Positive kernels for the spin-½ chain with Ising couplings 1/r² and short-range XX bonds

Each site n ∈ ℤ has a spin Sₙ of length ½ (ħ = 1), and

H = Σₙ Σᵣ J(r) SᶻₙSᶻₙ₊ᵣ + Σₙ [0.25 (SˣₙSˣₙ₊₁ + SʸₙSʸₙ₊₁)],

with J(r) = 1/r² for every r ≥ 1. Bound the ground-state energy per site, e, with no cut-off on the range.

Bounds are rounded outwards (lower ones down, upper ones up), and each term of a lower bound, such as the self-energy, is rounded down. Gaps and percentages come from the printed numbers.

For a block of ℓ adjacent spins with total spin T, let Q(ℓ) = (Tᶻ)² ≥ 0. Summed over positions, it holds each pair at distance r < ℓ with weight 2(ℓ − r), and each (Sᶻₙ)² with weight ℓ. Since J = 1, 1/4, 1/9, 1/16, 1/25, 1/36, … is convex, the numbers a(ℓ) = [J(ℓ − 1) − 2J(ℓ) + J(ℓ + 1)]/2 are positive: a(4) = 47/3600, a(5) = 37/7200, a(6) ≈ 0.00243, a(7) ≈ 0.00129, …. Per site, the sum of a(ℓ)Q(ℓ) over ℓ ≥ 4 is ½G(0) (Sᶻₙ)² + Σᵣ G(r) SᶻₙSᶻₙ₊ᵣ, where G equals J for r ≥ 3 and continues inwards along a straight line, G(2) = 23/144, G(1) = 5/24 and G(0) = 37/144. G is called a positive kernel because this operator is nonnegative. Odd blocks have half-integer spin and Q ≥ 1/4, so it is even at least (1/4)[a(5) + a(7) + …] ≥ 0.0018.

Taking that operator out of H leaves J − G = 19/24 at r = 1 and 13/144 at r = 2, the short-range terms, and the self-energy −(37/288) (Sᶻₙ)² = −37/1152. Apart from that constant, this is the sum of the translates of

K = (19/48) (Sᶻ₁Sᶻ₂ + Sᶻ₂Sᶻ₃) + (13/144) Sᶻ₁Sᶻ₃ + (1/8) (Sˣ₁Sˣ₂ + Sʸ₁Sʸ₂ + Sˣ₂Sˣ₃ + Sʸ₂Sʸ₃),

and so at least K's lowest level per site. The sectors of K begin at −0.2158 for total Sᶻ = ±½ (3 states) and 127/576 ≈ 0.220 for ±3/2 (1). So e ≥ −0.2158 − 0.0322 + 0.0018 = −0.2462.

A matrix-product state of bond dimension 24, with blocks of over 49 spins bounded piecewise by Cauchy–Schwarz, gives e ≤ −0.2286. It has ⟨Q(4)⟩ = 0.07, ⟨Q(5)⟩ = 0.25, ⟨Q(6)⟩ = 0.07, ⟨Q(7)⟩ = 0.25 and ⟨Q(12)⟩ = 0.07. Its Σ a(ℓ)[⟨Q(ℓ)⟩ − min Q(ℓ)] over 4 ≤ ℓ ≤ 49 is 0.0012, which is 7% of the gap from −0.2286 down to −0.2462.

Using only blocks with ℓ ≥ 6 gives G(0), …, G(4) ≈ 0.1011, 0.0889, 0.0767, 0.0644, 0.0522, so J − G ≈ 0.9111, 0.1733, 0.0467, 0.0103. Sharing each remaining term unevenly among its copies on five spins gives

K = 0.1 Sᶻ₁Sᶻ₂ + 0.35555 Sᶻ₂Sᶻ₃ + 0.35555 Sᶻ₃Sᶻ₄ + 0.1 Sᶻ₄Sᶻ₅ + 0.05 Sᶻ₁Sᶻ₃ + 0.0733 Sᶻ₂Sᶻ₄ + 0.05 Sᶻ₃Sᶻ₅ + 0.02335 Sᶻ₁Sᶻ₄ + 0.02335 Sᶻ₂Sᶻ₅ + 0.0103 Sᶻ₁Sᶻ₅ + 0.05 (Sˣ₁Sˣ₂ + Sʸ₁Sʸ₂) + 0.075 (Sˣ₂Sˣ₃ + Sʸ₂Sʸ₃) + 0.075 (Sˣ₃Sˣ₄ + Sʸ₃Sʸ₄) + 0.05 (Sˣ₄Sˣ₅ + Sʸ₄Sʸ₅).

The sectors of K begin at −0.2226 for total Sᶻ = ±½, −0.139 for ±3/2 and 0.28535 for ±5/2. So e ≥ −0.2226 − 0.0127 (self-energy) + 0.0005 (odd blocks) − 0.0001 (rounding of the couplings) = −0.2349.

Below, couplings that fit in a cluster are bounded by minimizing over density matrices with equal left and right marginals. The longer ones are each set to their least value, −0.25 J(r), or absorbed in a kernel that equals J at those distances. It is the straight line, or an optimized one that may hold any squares of weighted sums of 25 adjacent spins and reweight the odd blocks. A gap is the distance to −0.2286 as a fraction of |e| ≈ 0.2286.

spins | ΣJ beyond the cluster | bond by bond | gap | straight line | gap | optimized | gap | its time
3 | 0.39 | −0.332 | 45% | −0.2461 | 7.7% | −0.246 | 7.6% | 0.1 s
4 | 0.28 | −0.327 | 43% | −0.2461 | 7.7% | −0.246 | 7.6% | 0.2 s
5 | 0.22 | −0.286 | 25% | −0.2345 | 2.6% | −0.2344 | 2.5% | 0.2 s
6 | 0.18 | −0.284 | 24% | −0.2345 | 2.6% | −0.2344 | 2.5% | 0.3 s
7 | 0.15 | −0.268 | 17% | −0.2312 | 1.1% | −0.2311 | 1.1% | 0.4 s
8 | 0.13 | −0.267 | 17% | −0.2312 | 1.1% | −0.2311 | 1.1% | 2 s

Altogether −0.2311 ≤ e ≤ −0.2286. The lower bound comes from the table's optimized entry for seven spins, by a separate certificate that is not printed. On eight spins the optimized kernel leaves a gap of 0.0025, 15 times smaller than the 0.0384 from bounding far bonds one by one. The kernels there, and the uncertified means of SᶻₙSᶻₙ₊ᵣ, are:

r | J | straight-line G | optimized G | mean with the optimized G | in the trial state
0 | – | 0.042 | 0.043 | – | –
1 | 1.0 | 0.039 | 0.041 | −0.212 | −0.218
2 | 0.25 | 0.035 | 0.039 | 0.175 | 0.187
3 | 0.11 | 0.032 | 0.036 | −0.172 | −0.185
4 | 0.063 | 0.029 | 0.032 | 0.169 | 0.183
5 | 0.040 | 0.025 | 0.028 | −0.172 | −0.182
6 | 0.028 | 0.022 | 0.024 | 0.175 | 0.182
7 | 0.020 | 0.019 | 0.020 | −0.212 | −0.182